Moment hierarchy for the spin-1 Heisenberg model on the bilayer honeycomb lattice, J = (1, 0.5)

Spins 1 sit on the infinite bilayer honeycomb lattice. Its 2D cell has four sites (A1 to A4), and A2(−1,0) is A2 shifted by (−1,0) cells. Each cell's eight bonds form two symmetry classes:
class 1, J₁ = 1: A1–A2, A1–A2(−1,0), A1–A2(0,−1), A3–A4, A3–A4(1,0), A3–A4(0,1) (in a layer, making separate nets)
class 2, J₂ = 0.5: A1–A4, A2–A3 (rungs, making dimers)
H = Σ J Sᵢ·Sⱼ counts each bond once, with ħ = 1. Bound the ground-state energy per site, e.

Bounds and proved ranges are rounded outwards (lower ends down, upper ends up), and a tiny safety margin can shift even round values. Gaps and percentages come from the printed numbers.

Let c₁, c₂ be the means of ⟨S·S⟩ over each class. Then e = 1.5 c₁ + 0.25 c₂. Squares give a first bound. Their four-spin terms cancel by S×S = iS, and an unbonded pair is given its extreme S·S.
Let S be A1's spin, and L₁ the sum over A2, A2(−1,0), A2(0,−1) and L₂ the spin of A4. For U = −4.4 S − L₁ − 0.47 L₂ + iS×(L₁ + 0.47 L₂) and V = 4.41 + S·(L₁ + 0.47 L₂),
  0 ≤ U†·U + V² = 58.1681 + 23.42 S·L₁ + 11.7547 S·L₂ + 3L₁² + 2.82 L₁·L₂ + 0.6627 L₂².
On average S·L₁ = 3c₁, S·L₂ = c₂, L₁² ≤ 12, L₁·L₂ ≤ 3 and L₂² = 2, so 70.26 c₁ + 11.7547 c₂ ≥ −103.9535.
Multiplying by 0.02135 gives e ≥ −2.21941 + R, with the remainder R = −0.00006 c₁ − 0.00097 c₂ (rounded away from zero). Since c₁ ≤ 1 and c₂ ≤ 1, R ≥ −0.00103. So e ≥ −2.2205.

Any state bounds e from above. These repeat a unit along the given cell vectors, perhaps with commuting or disjoint gates on top, so that interval arithmetic can evaluate them on the infinite lattice.
optimized unit | repeated by | e ≤
four unentangled spins | (1,0) (0,1) | −1.75 + 10⁻⁶
four spins with 8 commuting gates exp(−iθSᶻSᶻ), one a bond, in local axes | (1,0) (0,1) | −1.9982
two 10-site clusters | (2,−3) (1,1) | −1.9381
two 8-site clusters joined by five 3-site gates | (2,0) (0,2) | −2.0117

The matrix ⟨P†Q⟩ over any list of operators is positive semidefinite in every state. A ground state averaged over symmetries keeps its energy, so entries can be equated under translations and 24 point operations, and many vanish or coincide by spin symmetries and time reversal. Optimizing over the remaining entries, or moments, is a semidefinite program, whose dual certificate is verified in interval arithmetic. The list is centred on A1, with 1 included, and reach is the sum of an operator's sites' distances from the centre, in bonds. For example, with A1, A2, A4 as sites 0 to 2, the matrix's real part, summed over components, includes
P \ Q | S₀ | S₁ | S₂ | iS₀×S₁ | iS₀×S₂
S₀ | 2 | c₁ | c₂ | −c₁ | −c₂
S₁ | c₁ | 2 | ⟨S₁·S₂⟩ | c₁ | 0
S₂ | c₂ | ⟨S₁·S₂⟩ | 2 | 0 | c₂
iS₀×S₁ | −c₁ | c₁ | 0 | 4 − c₁ − ⟨(S₀·S₁)²⟩ | 2⟨S₁·S₂⟩ − Re⟨(S₀·S₁)(S₀·S₂)⟩
iS₀×S₂ | −c₂ | 0 | c₂ | 2⟨S₁·S₂⟩ − Re⟨(S₀·S₁)(S₀·S₂)⟩ | 4 − c₂ − ⟨(S₀·S₂)²⟩

rung | operators added (how many) | moments | e ≥ | relative gap to −2.0117 | uncertified c₁, c₂ | seconds
1 | Sᵢ to reach 1 (5) | 4 | −3.5001 | 74% | −2.00, −2.00 | <0.1
2 | Sᵢ to reach 6 (110) | 69 | −3.5001 | 74% | −2.00, −2.00 | 0.1
3 | Sᵢ·Sⱼ on bonds to reach 9 (124) | 195 | −3.5001 | 74% | −2.00, −2.00 | 0.2
4 | Sᵢ×Sⱼ on bonds to reach 7 (76) | 342 | −2.1167 | 5.2% | −1.24, −1.04 | 1
5 | rank-2 SᵢSⱼ on bonds to reach 9 (124) | 436 | −2.1167 | 5.2% | −1.24, −1.04 | 1
6 | products of spins two steps apart to reach 2 (45) | 834 | −2.0858 | 3.7% | −1.22, −1.02 | 2
7 | three-spin products to reach 4 (84) | 1375 | −2.0713 | 3.0% | −1.21, −1.01 | 4
8 | Sᵢ·Sⱼ on bonds to reach 15 (340); Sᵢ×Sⱼ on bonds to reach 13 (256); rank-2 SᵢSⱼ on bonds to reach 15 (340); products of spins two steps apart to reach 4 (162); three-spin products to reach 5 (132) | 3423 | −2.0659 | 2.7% | −1.21, −1.01 | 72
Rank 2 is the symmetric traceless part of the tensor product, and pairs two steps apart get all three products. Three-spin products live on connected triples, as Sᵢ(Sⱼ·Sₖ) and Sᵢ·(Sⱼ×Sₖ). The levels of a two-arm star require c₁ + c₂ ≥ −3, but rungs 1, 2 and 3 have −4.00, −4.00 and −4.00. Rung 4 has −2.28.

Starting from rung 7's −2.0713, each group of operators is either dropped or extended by one shell, and the extensions' gains were used to choose rung 8:
operators | e ≥ if dropped | next reach (how many) | moments | e ≥ if extended
Sᵢ | −2.1302 | 7 (149) | 1536 | −2.0706
Sᵢ·Sⱼ on bonds | −2.0783 | 11 (184) | 1485 | −2.0713
Sᵢ×Sⱼ on bonds | −2.1198 | 9 (124) | 1375 | −2.0695
rank-2 SᵢSⱼ on bonds | −2.0713 | 11 (184) | 1703 | −2.0713
products of spins two steps apart | −2.0791 | 4 (162) | 1766 | −2.0696
three-spin products | −2.0858 | 5 (132) | 1779 | −2.0708
Dropping Sᵢ costs most, 0.0589 or 99% of that rung's gap.

Rung 8 raises the −2.2205 worked out above to −2.0659, with a separate certificate that isn't printed. So −2.0659 ≤ e ≤ −2.0117, which is 0.2617 to 0.3159 below the unentangled state's −1.75. Quantum Monte Carlo on 896 sites at temperature 1/20 gives an uncertified −2.0450 ± 0.0004, 39% of the way from the lower bound to the upper. Minimizing and maximizing a mean under rung 7 and e ≤ −2.0117 bounds it too.
symmetry-averaged mean | rung 8, uncertified | best trial state | proved range
c₁ | −1.208 | −1.201 | −1.242 to −1.122
c₂ | −1.015 | −0.839 | −1.315 to −0.600
S·S on A1–A3 (2 steps) | 0.867 | not run | 0.545 to 0.977
S·S on A1–A1(1,0) (2 steps) | 0.863 | not run | 0.670 to 0.971
S·S on A1–A2(1,−1) (3 steps) | −0.838 | not run | −1.070 to −0.523
S·S on A1–A4(1,0) (3 steps) | −0.828 | not run | −1.019 to −0.473
S·S on A1–A3(1,−1) (4 steps) | 0.811 | not run | not run

At other values of J₂, rung 7 and a state with commuting gates, its repeating unit and angles chosen afresh for each row, give these bounds, beside the rung's uncertified means:
J₂ | e ≥ | e ≤ | relative gap | c₁ | c₂ | S·S on A1–A3
−0.1 | −1.8924 | −1.8113 | 4.5% | −1.24 | 0.67 | −0.68
0.1 | −1.8932 | −1.8119 | 4.5% | −1.24 | −0.71 | 0.68
0.3 | −1.9752 | −1.9018 | 3.9% | −1.23 | −0.90 | 0.81
0.7 | −2.1773 | −2.1008 | 3.6% | −1.19 | −1.10 | 0.89
0.9 | −2.2912 | −2.2089 | 3.7% | −1.18 | −1.17 | 0.91
1.3 | −2.5380 | −2.4400 | 4.0% | −1.13 | −1.29 | 0.92